Ground-space overlaps and the gap of a 5-state chain with a matrix-product ground state

On an infinite chain with the states |0⟩, |1⟩, |2⟩, |3⟩, |4⟩, Ω has amplitudes ⋯A(s₁)A(s₂)⋯, where
A(0) = [[0,0,1], [0,0,0], [0,0,0]]
A(1) = [[0,0,0], [1,0,0], [0,1,0]]
A(2) = [[0,1,0], [0,0,1], [0,0,0]]
A(3) = [[1,0,0], [0,1,0], [0,0,1]]
A(4) = [[0,0,0], [0,0,0], [1,0,0]]
In H = Σhᵢ, each h projects 2 adjacent sites on the kernel of their density matrix in Ω. Bound the bulk gap Δ.

All bounds are rounded outwards (lower ones down, upper ones up). Percentages come from the printed bounds.

The entries of A(s₁)A(s₂) give the 2-site states that occur in Ω:
(1,1): |04⟩ + |21⟩ + |33⟩
(1,2): |01⟩ + |23⟩ + |32⟩
(1,3): |03⟩ + |22⟩ + |30⟩
(2,1): |13⟩ + |24⟩ + |31⟩
(2,2): |12⟩ + |21⟩ + |33⟩
(2,3): |10⟩ + |23⟩ + |32⟩
(3,1): |11⟩ + |34⟩ + |43⟩
(3,2): |13⟩ + |31⟩ + |42⟩
(3,3): |12⟩ + |33⟩ + |40⟩
They span 9 of 25 dimensions. Products of length 2 span all 3×3 matrices and 3 sites have exactly 9 zero-energy states. So on any longer stretch those differ only by their end indices, and Ω is the infinite chain's only one.

Lower bounds. Let εₘ be the least nonzero level of m consecutive terms with open ends. Terms more than 1 apart commute, so their products are ≥ 0, and ‖h‖ ≤ 1. Squaring the block and adding its translates, as Knabe did, then gives Δ ≥ (mεₘ − 1)/(m − 1), which no length below makes positive. A semidefinite program also looks for a γ for which H² − γH splits into positive m-term pieces and positive distant products, so Δ ≥ γ.
m | largest matrix | εₘ ≥ | unknowns in the program | γ | seconds
2 | 19 | 0.2335 | 21 | fails (≈ −0.41) | 0.06
3 | 85 | 0.1825 | 768 | fails (≈ −0.026) | 1
4 | 381 | 0.1358 | – | not run | 0.7

The transfer map E(X) = ΣA(s)XA(s)ᵀ is [[1,1,1], [1,1,1], [1,1,1]] on X₁₁,X₂₂,X₃₃, [[1,1], [1,1]] on X₁₂,X₂₃ (likewise transposed) and 1 on X₁₃ (likewise transposed). From x⁴(x − 1)²(x − 2)²(x − 3) = 0 its top eigenvalue is λ = 3, with left eigenvector L = diag(1, 1, 1) and right R = diag(1, 1, 1). The next in modulus is 2, so the correlation length is 2.47.

Inner products of n-site ground states are entries of Eⁿ, here block by block:
E²: [[3,3,3], [3,3,3], [3,3,3]]; [[2,2], [2,2]]; 1
E³: [[9,9,9], [9,9,9], [9,9,9]]; [[4,4], [4,4]]; 1
They fix δ = ‖G_XY G_YZ − G_XYZ‖, where G projects on the zero-energy states of adjacent stretches X, Y, Z. Following Fannes, Nachtergaele and Werner, cover the chain by blocks XY of m terms, s = |X| = |Z| sites apart. Each is at least εₘ(1 − G), and those projectors add up to an operator with gap at least 1 − 2δ. Averaging over the s placements gives Δ ≥ (s/m)εₘ(1 − 2δ):
2+1+2 sites: δ ≤ 0.713, no bound
2+2+2 sites: δ ≤ 0.449, Δ ≥ (2/3)·0.1825·0.102 ≥ 0.0124
3+2+3 sites: δ ≤ 0.447, Δ ≥ (3/4)·0.1358·0.106 ≥ 0.0107
Nachtergaele's martingale method instead sorts an excitation by the leftmost site Z at which it leaves the ground space. If YZ has n sites and m terms, X is infinite and δ√n < 1, then Δ ≥ εₘ(1 − δ√n)²/m:
∞+2+1 sites: δ ≤ 0.45, δ√3 ≤ 0.78, Δ ≥ 0.2335·0.22²/2 ≥ 0.00565
∞+3+1 sites: δ ≤ 0.299, δ√4 ≤ 0.598, Δ ≥ 0.1825·0.402²/3 ≥ 0.00983
∞+4+1 sites: δ ≤ 0.199, δ√5 ≤ 0.445, Δ ≥ 0.1358·0.555²/4 ≥ 0.0104

One site has density matrix [[1,0,0,0,0], [0,2,0,0,0], [0,0,2,0,0], [0,0,0,3,0], [0,0,0,0,1]]/9. A single mode Σₓe^(ikx)(Oₓ − ⟨O⟩)Ω is orthogonal to Ω, so Δ is at most its energy f/S, where f and S are the Fourier sums over all x of ⟨O₀†HOₓ⟩ and of the connected Cₓ = ⟨O₀†Oₓ⟩. The 9 best distinct bounds from the |s⟩⟨t|, with k the best multiple of π/2 or π/3 for each O:
O | ⟨O⟩ | C₀, C₁, C₂ | f | k | S | Δ ≤
|0⟩⟨0| | 1/9 | 8/81, −1/81, 0 | 173/1620 − (2/81) cos k | π | 10/81 | 213/200
|0⟩⟨2| | 0 | 2/9, 0, 1/81 | 421/1620 − (8/405) cos k | 0 | 8/27 | 389/480
|0⟩⟨3| | 0 | 1/3, 1/27, 1/81 | 247/540 + (1/20) cos k | 0 | 4/9 | 137/120
|1⟩⟨1| | 2/9 | 14/81, −1/81, 0 | 181/810 − (31/1620) cos k | π | 16/81 | 393/320
|1⟩⟨2| | 0 | 2/9, 1/27, 1/81 | 469/1620 − (31/1620) cos k | 0 | 1/3 | 73/90
|1⟩⟨3| | 0 | 1/3, 2/27, 4/81 | 317/810 + (17/810) cos k | 0 | 7/9 | 167/315
|1⟩⟨4| | 0 | 1/9, 0, 1/81 | 11/108 − (4/135) cos k | 0 | 5/27 | 39/100
|3⟩⟨0| | 0 | 1/9, 1/27, 1/81 | 53/405 + (1/27) cos k | 0 | 2/9 | 34/45
|3⟩⟨1| | 0 | 2/9, 2/27, 4/81 | 104/405 + (2/135) cos k | 0 | 2/3 | 11/27
Optimizing a plane wave of one tensor that replaces the A's on 1, 2, 3 sites (36, 180, 900 parameters, 9.7 s) gives Δ ≤ 0.0650, 0.0583, 0.0574 at k = 0.

So 0.0124 ≤ Δ ≤ 0.0574, a width of 78% of the upper bound. Overlapping blocks reach 22% of the upper bound, and the martingale method 18%.